Bounds on the lowest ²B₂ and ⁴B₂ levels of He₃H⁴⁺ (square, R = 1.25 bohr)

Three electrons move in the continuum around fixed nuclei: He(1), He(2), He(3) and H go round a square of side R, where R = 1.25. In atomic units Ĥ = h₁ + h₂ + h₃ + 1/r₁₂ + 1/r₁₃ + 1/r₂₃, with h = −∇²/2 − 2/r_He(1) − 2/r_He(2) − 2/r_He(3) − 1/r_H. Energies omit the nuclear repulsion, 2·2/1.25 + 2·4/1.25 + 2/1.768 + 4/1.768 ≈ 12.994. The point group is C2v, with He(1) at (0, 0.88, −0.13), He(2) at (0, 0, 0.76), He(3) at (0, −0.88, −0.13) and H at (0, 0, −1.01). In each of the sectors ²B₂ (transforming like y) and ⁴B₂, the levels are E₀ ≤ E₁ ≤ …, with each multiplet counted once. Enclose E₀.

Bounds are rounded outwards (lower ones and ρ down, upper ones up). Percentage gaps come from the printed numbers.

The simplest bound unites the centres. With the hydrogen-like g_A = −∇²/2 − 7/r_A, h = (2/7)g_He(1) + (2/7)g_He(2) + (2/7)g_He(3) + (1/7)g_H, so dropping the repulsion and filling each g's shells gives at least −55.125 for doublets (1s² 2s) and −36.75 for quartets (1s 2s 2p). The states of h below −1.24 are counted by the eigenvalues above 1 of its Birman–Schwinger kernel. Expanding that in 2024 Sturmians, with a bound on the rest, shows that eigenvalue number 29 is at most 0.962, so there are only 28: 12×a₁ + 7×b₂ + 6×b₁ + 3×a₂. Gaussian orbitals |i⟩ approximate those, and 5×a₁ + 3×b₂ + a₂ + b₁ more allow for correlation. Bounds on their residuals prove h ≥ Σ eᵢ|i⟩⟨i| − 1.24(1 − P), where P projects on all 38. These are the main ones used below, with their radius about the centre of charge, their mean inverse distance from each kind of centre (which shows where they sit) and their e:

orbital | √⟨r²⟩ | ⟨1/r_He(1)⟩ | ⟨1/r_He(2)⟩ | ⟨1/r_H⟩ | e
1a₁ | 0.913 | 1.15 | 1.46 | 0.82 | −6.359
1b₂ | 1.13 | 1.46 | 0.81 | 0.77 | −5.122
2a₁ | 1.14 | 0.94 | 1.59 | 0.94 | −4.722
1b₁ | 1.38 | 0.74 | 0.80 | 0.68 | −3.503
3a₁ | 1.4 | 0.99 | 0.73 | 1.21 | −3.372
4a₁ | 1.9 | 0.64 | 0.71 | 0.62 | −2.874
2b₂ | 1.7 | 0.70 | 0.75 | 0.62 | −2.680
1a₂ | 1.9 | 0.66 | 0.58 | 0.55 | −2.426
5a₁ | 1.9 | 0.60 | 0.68 | 0.59 | −2.387
3b₂ | 2.4 | 0.61 | 0.47 | 0.48 | −2.278

Without repulsion a configuration has its bare energy, the sum of its e. Bazley's projection restores part of the repulsion: by Cauchy–Schwarz, 1/r₁₂ is at least the operator that is (Q r₁₂ Q)⁻¹ on a set Q of orbital pairs and 0 elsewhere. One use of it is to split Ĥ into pairs, as half the sum of hᵢ + hⱼ + 2/rᵢⱼ. Each term is then above −10.153 (³B₂) as a triplet and −10.852 (¹A₁) as a singlet. That gives (3/4)(−10.153 − 10.852) ≥ −15.754 for doublets, which have on average 3/2 pairs of each kind, and (3/2)(−10.153) ≥ −15.230 for quartets, whose three pairs are all triplets. With the three projected repulsions kept together, a state with an electron outside P is only known to lie above the other two electrons' bound plus that electron's −1.24. That is a ceiling on the bounds, at −11.731 − 1.24 = −12.971 for doublets and −10.803 − 1.24 = −12.043 for quartets. With all pairs in Q, the sectors with the lowest bounds are:

sector | lowest configuration | bare | configurations | E₀ ≥
²B₂ | (1a₁)² 1b₂ | −6.359 − 6.359 − 5.122 = −17.840 | 4822 | −15.320
²A₁ | (1a₁)² 2a₁ | −6.359 − 6.359 − 4.722 = −17.440 | 4997 | −14.908
²B₁ | (1a₁)² 1b₁ | −6.359 − 6.359 − 3.503 = −16.221 | 4307 | −13.901
²A₂ | (1a₁)² 1a₂ | −6.359 − 6.359 − 2.426 = −15.144 | 4152 | −13.114
⁴B₂ | 1a₁ 1b₂ 2a₁ | −6.359 − 5.122 − 4.722 = −16.203 | 2226 | −14.145
⁴A₂ | 1a₁ 1b₂ 1b₁ | −6.359 − 5.122 − 3.503 = −14.984 | 2002 | −13.029
⁴B₁ | 1a₁ 2a₁ 1b₁ | −6.359 − 4.722 − 3.503 = −14.584 | 2024 | −12.602
⁴A₁ | 1a₁ 2a₁ 3a₁ | −6.359 − 4.722 − 3.372 = −14.453 | 2184 | −12.517

The next bare energies in ²B₂ are 1a₁ 1b₂ 2a₁ at −16.203, (1a₁)² 2b₂ at −15.398 and (1a₁)² 3b₂ at −14.996. The next bare energies in ⁴B₂ are 1a₁ 1b₂ 3a₁ at −14.853, 1a₁ 1b₂ 4a₁ at −14.355 and 1a₁ 1b₂ 5a₁ at −13.868. With Q limited to pairs of the lowest orbitals (52 s in all), the ceiling and the first two levels' bounds are:

orbitals | ²B₂ ceiling | E₀ ≥ | E₁ ≥ | ⁴B₂ ceiling | E₀ ≥ | E₁ ≥
2 | −13.073 | −15.581 | −15.548 | −12.322 | −15.581 | −14.231
3 | −13.049 | −15.515 | −14.490 | −12.096 | −14.297 | −14.229
4 | −13.044 | −15.510 | −14.485 | −12.096 | −14.297 | −14.229
6 | −13.019 | −15.452 | −14.460 | −12.077 | −14.261 | −13.225
9 | −13.017 | −15.437 | −14.056 | −12.072 | −14.238 | −13.018
13 | −13.011 | −15.414 | −13.962 | −12.066 | −14.217 | −13.006
28 | −13.002 | −15.392 | −13.935 | −12.060 | −14.198 | −12.973
33 | −12.983 | −15.355 | −13.892 | −12.051 | −14.168 | −12.923
38 | −12.971 | −15.320 | −13.855 | −12.043 | −14.145 | −12.912

For a normalized ψ of K symmetrized correlated Gaussians, λ = ⟨Ĥ⟩ is an upper bound and r = (Ĥ − λ)ψ is the residual. If λ < ρ ≤ E₁, then (Ĥ − E₀)(Ĥ − ρ) ≥ 0, which gives Temple's E₀ ≥ λ − ‖r‖²/(ρ − λ). Even with half its kinetic energy, h is certified to stay above −8.5. So with T the electrons' kinetic energy and any s > 0, Ĥ + c ≥ (T + s)/2 for c = 25.5 + s/2. Dividing the product by Ĥ + c discounts the residual's short wavelengths, and gives the weighted bound E₀ ≥ λ − μ(ρ + c)/(ρ − λ) for a certified μ ≥ 2⟨r|(T + s)⁻¹|r⟩. Both norms are rounded up far enough to cover the rounding of λ.

²B₂ has ρ = −13.855, s = 5 and c = 28:

K | λ | ‖r‖² | μ | Temple's bound | weighted bound | seconds
2 | −14.794 | 16.2 | 0.647 | −32.1 | −24.541 | 0.3
4 | −15.023 | 12.6 | 0.296 | −25.9 | −18.608 | 0.6
8 | −15.118 | 8.62 | 0.155 | −21.95 | −16.854 | 1.2
16 | −15.186 | 7.59 | 0.0742 | −20.89 | −15.975 | 3.0
32 | −15.215 | 4.71 | 0.0305 | −18.68 | −15.533 | 8.2
64 | −15.226 | 3.09 | 0.0111 | −17.48 | −15.341 | 29
128 | −15.2302 | 1.68 | 0.00299 | −16.46 | −15.2610 | 110

In the last row ρ − λ = 1.3752, so the weighted bound subtracts 0.00299·14.145/1.3752 ≤ 0.0308.

⁴B₂ has ρ = −12.912, s = 5 and c = 28:

K | λ | ‖r‖² | μ | Temple's bound | weighted bound | seconds
2 | −13.656 | 17.0 | 0.602 | −36.6 | −25.865 | 0.3
4 | −13.917 | 12.3 | 0.244 | −26.2 | −17.581 | 0.5
8 | −14.022 | 10.5 | 0.140 | −23.49 | −15.925 | 1.1
16 | −14.077 | 7.50 | 0.0562 | −20.52 | −14.805 | 2.8
32 | −14.100 | 3.84 | 0.0187 | −17.34 | −14.338 | 7.9
64 | −14.1072 | 2.43 | 0.00573 | −16.15 | −14.1796 | 30
128 | −14.1092 | 1.34 | 0.00159 | −15.23 | −14.1293 | 110

In the last row ρ − λ = 1.1972, so the weighted bound subtracts 0.00159·15.088/1.1972 ≤ 0.0201.

Here are the lower bounds together. In brackets is each one's gap to the best upper bound, relative to the ionization energy (the ion's ground energy, from a separate trial function, less this level's upper bound: −11.688 + 15.230 = 3.542 for ²B₂) and the mean electron repulsion (2.011 for ⁴B₂).

method | ²B₂ | ⁴B₂
united centres | −55.125 (1126%) | −36.75 (1126%)
bare | −17.840 (74%) | −16.203 (104%)
pairs | −15.754 (15%) | −15.230 (56%)
Bazley, 38 orbitals | −15.320 (2.5%) | −14.145 (1.8%)
Temple | −16.46 (35%) | −15.23 (56%)
weighted | −15.2610 (0.87%) | −14.1293 (1.0%)
E₀ ∈ | [−15.2610, −15.2302] | [−14.1293, −14.1092]

⁴B₂ − ²B₂ is in [1.1009, 1.1518], and the first row whose bound on ⁴B₂ proves that order is "pairs". Adding at least 12.994 for the centres puts ²B₂ above −2.267, at least 3.733 above separated ground-state He⁺ + He⁺ + He⁺ + H⁺ (−2 − 2 − 2 = −6). Adding at least 12.994 for the centres puts ⁴B₂ above −1.136, at least 4.864 above separated ground-state He⁺ + He⁺ + He⁺ + H⁺. The lowest doublet is ²B₂, as the same methods give ²A₁ ≥ −14.908, ²B₁ ≥ −13.901 and ²A₂ ≥ −13.114. The lowest quartet is ⁴B₂, as the same methods give ⁴A₂ ≥ −13.029, ⁴B₁ ≥ −12.602 and ⁴A₁ ≥ −12.517. The last trial functions have these means, which are not bounds (Σ runs over the electrons or their pairs, and equivalent centres are averaged):

state | kinetic energy | r₁₂ | Σ1/rᵢⱼ | Σ1/r_He(1) | Σ1/r_He(2) | Σ1/r_H
²B₂ | 6.369 | 1.52 | 2.430 | 3.645 | 3.532 | 2.385
⁴B₂ | 7.612 | 1.68 | 2.011 | 3.458 | 3.715 | 2.472